A lower bound worked in full for triplet ethylenedione (OCCO) with C1–O1 at 2.4 Å, (4e, 4o)

The model geometry, chosen for the triplet, is linear, with these bond lengths in Å: C1–O1, C2–O2 1.19; C1–C2 1.29. From there C1–O1 is set to 2.4 Å, the pieces moving rigidly. H is the Coulomb Hamiltonian of 4 electrons in the 4 natural orbitals of a ³A₂ CASSCF/def2-SVP solution, with 12 inner orbitals (8 a₁, 2 b₁, 2 b₂) kept full.

Orbitals (C2v labels; main atomic weights; outer means beyond the valence shells):
1 (a₁): σ on C1; C1 2s 48%, C1 2p 43%
2 (b₁), 3 (b₂): mixed π; C1 2p 63%, C2 2p 20%
4 (a₁): partly outer σ

With E_pq = Σ_σ a†_pσ a_qσ, and leaving out the constant energy of the nuclei and inner orbitals, H = Σ h_pq E_pq + ½ Σ (pq|rs)(E_pq E_rs − δ_qr E_ps). The integrals below, rounded to whole millihartrees (mEh), define this finite model, whose lower bounds say nothing about the continuum. Those not related to them by permutation symmetry are zero.
h₁₁ = −1897, h₂₂ = −1677, h₃₃ = −1677, h₄₄ = −1035, h₁₄ = −336
(11|11) = 585, (22|22) = 456, (33|33) = 456, (44|44) = 480, (11|22) = 412, (11|33) = 412, (11|44) = 502, (22|33) = 420, (22|44) = 341, (33|44) = 341
(12|12) = 37, (13|13) = 37, (14|14) = 123, (23|23) = 18, (24|24) = 9, (34|34) = 9
(11|14) = 163, (12|24) = 4, (13|34) = 4, (14|22) = 86, (14|33) = 86, (14|44) = 123

Enclose its lowest triplet energy E by a trial state and a certificate short enough to check.

Energy bounds are rounded outwards (lower ones down, upper ones up), and floors on eigenvalues and the certificate's constant are rounded down. Gaps come from the printed energies.

The determinant Φ with occupations |2110⟩ and parallel open spins has E₀ = 2h₁₁ + h₂₂ + h₃₃ + (11|11) + 2(11|22) + 2(11|33) + (22|33) − (12|12) − (13|13) − (23|23) = −4587. These orthogonal functions have its spin:
E₄₁²Φ/2, with coupling to Φ (14|14) = 123, lies −2h₁₁ + 2h₄₄ − (11|11) + (44|44) − 2(11|22) − 2(11|33) + 2(22|44) + 2(33|44) + (12|12) + (13|13) − (24|24) − (34|34) = 1391 above it
On Φ and these, H − E₀ has the lower triangle [0; 123, 1391]. The coefficients 1, −0.09 give E ≤ −4587 − 10.8729/1.0081 ≤ −4597.78. Full CI, which is numerically exact, gives E ≤ −4597.919, so the correlation energy E₀ − E is 10.919 mEh.

On 4 electrons, H is a sum over pairs of K = (h + h′)/3 + v, where h and h′ act on the pair's two electrons and v is their repulsion. A triplet has on average 2 singlet and 4 triplet pairs. Each costs at least K's lowest eigenvalue for its spin (the D condition). The normalized pair 11 has 2×(−1897)/3 + 585 = −679.7, and 12 has (−1897 − 1677)/3 + 412 ± 37. Here are K's blocks, as rounded lower triangles, each with a floor on its eigenvalues that was proved by exact elimination.
Singlet 11, 14, 22, 33, 44: [−679.7; 72.1, −352.3; 37.0, 5.7, −662.0; 37.0, 5.7, 18.0, −662.0; 123.0, 15.6, 9.0, 9.0, −210.0] ≥ −743.5
Singlet 12, 24: [−742.3; −22.0, −554.0] ≥ −744.9
Singlet 13, 34: [−742.3; −22.0, −554.0] ≥ −744.9
Singlet 23: −680.0
Triplet 12, 24: [−816.3; 30.0, −572.0] ≥ −820.0
Triplet 13, 34: [−816.3; 30.0, −572.0] ≥ −820.0
Triplet 14: at least −598.4
Triplet 23: −716.0
So E ≥ −2×744.9 − 4×820.0 = −4769.8, a gap of 1574% of the correlation energy.

Holes give the Q condition. The full shell has the Fock elements F₁₁ = −1897 + 585 + 2×412 − 37 + 2×412 − 37 + 2×502 − 123 = 1143, F₂₂ = −1677 + 456 + 2×412 − 37 + 2×420 − 18 + 2×341 − 9 = 1061, F₃₃ = −1677 + 456 + 2×412 − 37 + 2×420 − 18 + 2×341 − 9 = 1061, F₄₄ = −1035 + 480 + 2×502 − 123 + 2×341 − 9 + 2×341 − 9 = 1672 and F₁₄ = 286, and the energy tr(h + F) = −1349. Its 4 holes have −F for h and the same repulsion, and form 2 singlet and 4 triplet pairs.
Singlet 11, 14, 22, 33, 44: [−177.0; 95.7, −313.3; 37.0, 5.7, −251.3; 37.0, 5.7, 18.0, −251.3; 123.0, 39.1, 9.0, 9.0, −634.7] ≥ −666.3
Singlet 12, 24: [−285.7; −5.3, −561.0] ≥ −561.2
Singlet 13, 34: [−285.7; −5.3, −561.0] ≥ −561.2
Singlet 23: at least −269.4
Triplet 12, 24: [−359.7; 13.3, −579.0] ≥ −579.9
Triplet 13, 34: [−359.7; 13.3, −579.0] ≥ −579.9
Triplet 14: at least −559.4
Triplet 23: at least −305.4
So E ≥ −1349 − 2×666.3 − 4×579.9 = −5001.2, a gap of 3693%.

Subtracting squares first does better. Let γ_pq = ⟨E_pq⟩ and Γ_pq,rs = Σ_στ ⟨a†_pσ a†_qτ a_sτ a_rσ⟩ = Γ_qp,sr = Γ_rs,pq in a real state, so that ⟨H⟩ = Σ h_pq γ_pq + ½ Σ (pr|qs) Γ_pq,rs. ‖B‖² is ⟨B†B⟩ summed over any spin components, P†_pq = a†_p↑a†_q↓ + a†_q↑a†_p↓ (one term if p = q), and σ_pq = a†_p σ a_q with Pauli's matrices.
s₁ = ‖P†₁₁ + 0.82P†₁₄ + 0.09P†₄₄‖² = 2.3529 − 1.6724γ₁₁ − 0.6805γ₄₄ − 1.7876γ₁₄ + 0.5Γ₁₁,₁₁ + 0.6724Γ₁₄,₁₄ + 0.6724Γ₁₄,₄₁ + 0.00405Γ₄₄,₄₄ + 1.64Γ₁₁,₁₄ + 0.09Γ₁₁,₄₄ + 0.1476Γ₁₄,₄₄
s₂ = ‖P†₁₁ + 0.42P†₂₂ + 0.42P†₃₃ + 0.09P†₄₄‖² = 1.3609 − γ₁₁ − 0.1764γ₂₂ − 0.1764γ₃₃ − 0.0081γ₄₄ + 0.5Γ₁₁,₁₁ + 0.0882Γ₂₂,₂₂ + 0.0882Γ₃₃,₃₃ + 0.00405Γ₄₄,₄₄ + 0.42Γ₁₁,₂₂ + 0.42Γ₁₁,₃₃ + 0.09Γ₁₁,₄₄ + 0.1764Γ₂₂,₃₃ + 0.0378Γ₂₂,₄₄ + 0.0378Γ₃₃,₄₄
s₃ = ‖σ₁₄ − 0.09σ₄₁ − 0.01σ₂₂ − 0.01σ₃₃‖² = 0.0243γ₁₁ + 0.0003γ₂₂ + 0.0003γ₃₃ + 3γ₄₄ − 2.0162Γ₁₄,₁₄ − 1.0081Γ₁₄,₄₁ − 0.0003Γ₂₂,₂₂ − 0.0002Γ₂₃,₂₃ − 0.0004Γ₂₃,₃₂ − 0.0003Γ₃₃,₃₃ + 0.54Γ₁₁,₄₄ + 0.0364Γ₁₂,₂₄ + 0.0182Γ₁₂,₄₂ + 0.0364Γ₁₃,₃₄ + 0.0182Γ₁₃,₄₃
s₄ = ‖P†₁₄ − 0.81P†₁₁ − 0.07P†₄₄‖² = 2.661 − 1.6561γ₁₁ − 1.0049γ₄₄ + 1.76γ₁₄ + 0.32805Γ₁₁,₁₁ + Γ₁₄,₁₄ + Γ₁₄,₄₁ + 0.00245Γ₄₄,₄₄ − 1.62Γ₁₁,₁₄ + 0.0567Γ₁₁,₄₄ − 0.14Γ₁₄,₄₄
s₅ = ‖P†₁₃‖² = 2 − γ₁₁ − γ₃₃ + Γ₁₃,₁₃ + Γ₁₃,₃₁
s₆ = ‖P†₁₂‖² = 2 − γ₁₁ − γ₂₂ + Γ₁₂,₁₂ + Γ₁₂,₂₁
s₇ = ‖P†₂₂ + P†₃₃ − 0.82P†₁₁ − 0.08P†₄₄‖² = 2.6788 − 0.6724γ₁₁ − γ₂₂ − γ₃₃ − 0.0064γ₄₄ + 0.3362Γ₁₁,₁₁ + 0.5Γ₂₂,₂₂ + 0.5Γ₃₃,₃₃ + 0.0032Γ₄₄,₄₄ − 0.82Γ₁₁,₂₂ − 0.82Γ₁₁,₃₃ + 0.0656Γ₁₁,₄₄ + Γ₂₂,₃₃ − 0.08Γ₂₂,₄₄ − 0.08Γ₃₃,₄₄
s₈ = ‖P†₃₃ − P†₂₂‖² = 2 − γ₂₂ − γ₃₃ + 0.5Γ₂₂,₂₂ + 0.5Γ₃₃,₃₃ − Γ₂₂,₃₃

In ⟨H⟩ − 103.4s₁ − 114s₂ − 145s₃ − 8s₄ − 35.6s₅ − 35.6s₆ − 14s₇ − 6.1s₈, these coefficients change:
constant: −2.3529×103.4 − 1.3609×114 − 2.661×8 − 2×35.6 − 2×35.6 − 2.6788×14 − 2×6.1 ≥ −611.83
γ₁₁: −1897 + 1.6724×103.4 + 114 − 0.0243×145 + 1.6561×8 + 35.6 + 35.6 + 0.6724×14 ≈ −1519.73
γ₂₂: −1677 + 0.1764×114 − 0.0003×145 + 35.6 + 14 + 6.1 ≈ −1601.23
γ₃₃: −1677 + 0.1764×114 − 0.0003×145 + 35.6 + 14 + 6.1 ≈ −1601.23
γ₄₄: −1035 + 0.6805×103.4 + 0.0081×114 − 3×145 + 1.0049×8 + 0.0064×14 ≈ −1390.58
γ₁₄: −672 + 1.7876×103.4 − 1.76×8 ≈ −501.24
Γ₁₁,₁₁: 292.5 − 0.5×103.4 − 0.5×114 − 0.32805×8 − 0.3362×14 ≈ 176.47
Γ₁₂,₁₂: 412 − 35.6 = 376.4
Γ₁₂,₂₁: 37 − 35.6 = 1.4
Γ₁₃,₁₃: 412 − 35.6 = 376.4
Γ₁₃,₃₁: 37 − 35.6 = 1.4
Γ₁₄,₁₄: 502 − 0.6724×103.4 + 2.0162×145 − 8 ≈ 716.82
Γ₁₄,₄₁: 123 − 0.6724×103.4 + 1.0081×145 − 8 ≈ 191.65
Γ₂₂,₂₂: 228 − 0.0882×114 + 0.0003×145 − 0.5×14 − 0.5×6.1 ≈ 207.94
Γ₂₃,₂₃: 420 + 0.0002×145 ≈ 420.03
Γ₂₃,₃₂: 18 + 0.0004×145 ≈ 18.06
Γ₃₃,₃₃: 228 − 0.0882×114 + 0.0003×145 − 0.5×14 − 0.5×6.1 ≈ 207.94
Γ₄₄,₄₄: 240 − 0.00405×103.4 − 0.00405×114 − 0.00245×8 − 0.0032×14 ≈ 239.06
Γ₁₁,₁₄: 326 − 1.64×103.4 + 1.62×8 ≈ 169.38
Γ₁₁,₂₂: 37 − 0.42×114 + 0.82×14 = 0.6
Γ₁₁,₃₃: 37 − 0.42×114 + 0.82×14 = 0.6
Γ₁₁,₄₄: 123 − 0.09×103.4 − 0.09×114 − 0.54×145 − 0.0567×8 − 0.0656×14 ≈ 23.76
Γ₁₂,₂₄: 8 − 0.0364×145 ≈ 2.72
Γ₁₂,₄₂: 172 − 0.0182×145 ≈ 169.36
Γ₁₃,₃₄: 8 − 0.0364×145 ≈ 2.72
Γ₁₃,₄₃: 172 − 0.0182×145 ≈ 169.36
Γ₁₄,₄₄: 246 − 0.1476×103.4 + 0.14×8 ≈ 231.86
Γ₂₂,₃₃: 18 − 0.1764×114 − 14 + 6.1 ≈ −10.01
Γ₂₂,₄₄: 9 − 0.0378×114 + 0.08×14 ≈ 5.81
Γ₃₃,₄₄: 9 − 0.0378×114 + 0.08×14 ≈ 5.81
Sharing each, unrounded, among its equal moments gives new integrals, and a new K.
Singlet 11, 14, 22, 33, 44: [−660.22; 1.63, −61.64; 0.60, 5.66, −651.61; 0.60, 5.66, −10.01, −651.61; 23.76, 45.80, 5.81, 5.81, −448.95] ≥ −662.88
Singlet 12, 24: [−662.52; 2.50, −647.27] ≥ −662.93
Singlet 13, 34: [−662.52; 2.50, −647.27] ≥ −662.93
Singlet 23: at least −629.41
Triplet 12, 24: [−665.32; 0.22, −665.27] ≥ −665.53
Triplet 13, 34: [−665.32; 0.22, −665.27] ≥ −665.53
Triplet 14: at least −444.94
Triplet 23: at least −665.52
So E ≥ −611.83 − 2×662.93 − 4×665.53 = −4599.81, a gap of 17%, and with the short trial state −4599.81 ≤ E ≤ −4597.78.

What each square buys, with the weights optimized afresh each time:
square | E ≥ with those up to it | E ≥ with all but it
s₁ | −4724.6 | −4688.8
s₂ | −4692.1 | −4652.0
s₃ | −4665.1 | −4609.0
s₄ | −4651.9 | −4602.0
s₅ | −4636.4 | −4636.4
s₆ | −4599.5 | −4636.4
s₇ | −4599.3 | −4599.5
s₈ | −4599.2 | −4599.3

A semidefinite program over all squares of aa, a†a† and a†a (DQG) certifies −4598.382 (a gap of 4.2%, in 0.02 s). Adding T1 and T2′, the sums of two squares of cubic operators whose three-electron terms cancel, gives −4597.920 (exact but for rounding).